The second electron miniband of a CdZnSe/ZnSe superlattice with seven layers in 15.7 nm

At zero in-plane momentum, an electron's envelope u(z) has H = −(d/dz) p (d/dz) + V, with p = (38.1/m) meV nm² for a relative mass m. These model layers repeat without end:

layer | material | d (nm) | V (meV) | m
1 | ZnSe | 1.2 | 250 | 0.16
2 | Cd0.3Zn0.7Se | 3 | 0 | 0.14
3 | Cd0.15Zn0.85Se | 1 | 120 | 0.15
4 | ZnSe | 2 | 250 | 0.16
5 | Cd0.3Zn0.7Se | 3.5 | 0 | 0.14
6 | ZnSe | 1.5 | 250 | 0.16
7 | Cd0.3Zn0.7Se | 3.5 | 0 | 0.14

Enclose miniband 2 for all Bloch vectors, in meV.

All bounds are rounded outwards (lower ones down, upper ones up). Widths, gaps and percentages come from the printed bounds.

A free (Neumann) cut lets u jump, so it can only lower the levels. A hard (Dirichlet) one forces u = 0, and can only raise them. Neither leaves any dependence on the Bloch vector. Cutting all seven interfaces leaves boxes with levels V + p(jπ/d)², from j = 0 if free and j = 1 if hard. Here p ≈ 238.125, 272.14, 254.0, 238.125, 272.14, 238.125, 272.14 and pπ²/d² ≈ 1632, 298.4, 2507, 587.5, 219.3, 1045, 219.3. Rounded outwards, the free levels start 0, 0, 0 and the hard ones 220, 220, 299.

Cutting through the middles of layers 1, 4 and 6 leaves three wells.

between layers | lowest free levels ≥ | lowest hard levels ≤
1 and 4 | 63.2 | 107.0, 397.5
4 and 6 | 59.9, 234.3 | 104.1, 414.8
6 and 1 | 53.1, 232.4 | 115.3

Sorted, these put miniband 2 in [59.9, 107.0] and miniband 3 above 63.2, which doesn't separate them.

Each level is certified by a count. A layer's solution with end values u and w gives ⟨H − E⟩ = a(u² + w²) − 2buw, where q = √(|E − V|/p), a = pq cot qd and b = pq/sin qd (hyperbolic if E < V). Adding these forms gives an exact Schur complement, a cyclic matrix in which neighbouring interfaces couple by −b (the last by +b if u is antiperiodic). So the levels below E number Σ ⌊qd/π⌋, over layers with E > V, plus that matrix's negative pivots (Wittrick–Williams).

By Floquet theory the bottom of miniband 2 is the second antiperiodic level. At E = 73.7, with p and q unrounded in the later columns:

layer | E − V | q | qd | a | b
1 | −176.3 | 0.8604 | 1.033 | 264.41 | 167.12
2 | 73.7 | 0.5204 | 1.561 | 1.36 | 141.63
3 | −46.3 | 0.4269 | 0.427 | 269.25 | 246.44
4 | −176.3 | 0.8604 | 1.721 | 218.44 | 75.74
5 | 73.7 | 0.5204 | 1.821 | −36.25 | 146.19
6 | −176.3 | 0.8604 | 1.291 | 238.44 | 121.96
7 | 73.7 | 0.5204 | 1.821 | −36.25 | 146.19

From the interface before layer 1, the diagonal is 228.16, 265.77, 270.61, 487.69, 182.19, 202.19, 202.19 and the corner entry 146.19. These rounded entries have pivots 228, 143, 131, 23.0, −67.5, 519, 9.5, of the same signs as the exact ones, so the count is 0 + 1 = 1 and the bottom is above 73.7.

The top of miniband 2 is the second periodic level. At E = 84.1:

layer | E − V | q | qd | a | b
1 | −165.9 | 0.8347 | 1.002 | 260.745 | 168.769
2 | 84.1 | 0.5559 | 1.668 | −14.708 | 151.998
3 | −35.9 | 0.3760 | 0.376 | 265.855 | 248.114
4 | −165.9 | 0.8347 | 1.669 | 213.382 | 77.634
5 | 84.1 | 0.5559 | 1.946 | −59.527 | 162.575
6 | −165.9 | 0.8347 | 1.252 | 234.150 | 123.780
7 | 84.1 | 0.5559 | 1.946 | −59.527 | 162.575

From the interface before layer 1, the diagonal is 201.218, 246.037, 251.147, 479.237, 153.855, 174.623, 174.623 and the corner entry −162.575. These rounded entries have pivots 201, 104, 30.0, −1571, 158, 7.0, −7.7, of the same signs as the exact ones, so the count is 0 + 2 = 2 and the top is below 84.1.

Bisecting on the same count gives the levels for each choice of cut:

cut at | bottom ≥ | top ≤ | excess over the last row's width | time
every interface | 0 | 220 | 2032% | –
every barrier | 59.9 | 107.0 | 356% | 0.3 s
middle of layer 1 only | 65.4 | 99.0 | 226% | 0.1 s on average
middle of layer 2 only | 70.3 | 91.2 | 103% | –
middle of layer 3 only | 69.5 | 86.7 | 67% | –
middle of layer 4 only | 72.6 | 85.6 | 26% | –
middle of layer 5 only | 73.3 | 97.6 | 135% | –
middle of layer 6 only | 66.1 | 91.6 | 147% | –
middle of layer 7 only | 62.5 | 85.2 | 120% | –
no cut | 73.77 | 84.09 | – | 58 ms

The free cut in layer 1 loses about 8.4 at the bottom. Adding γu² just after it and subtracting γu² just before it changes nothing in the uncut crystal, but makes the bound 72.31 at γ = 80, 73.77 at γ = 160 and 72.82 at γ = 320 meV nm. These γ are chosen from the uncut crystal's edge state, as about half, once and twice its p(du/dz)/u ≈ 160 there.

With no cut, the bottom is also at most 73.78 and the top at least 84.08, so the width lies in [10.30, 10.32]. Miniband 1 ends in [61.80, 61.81], so the gap below lies in [11.96, 11.98]. Miniband 3 starts in [99.34, 99.35], so the gap above lies in [15.25, 15.27].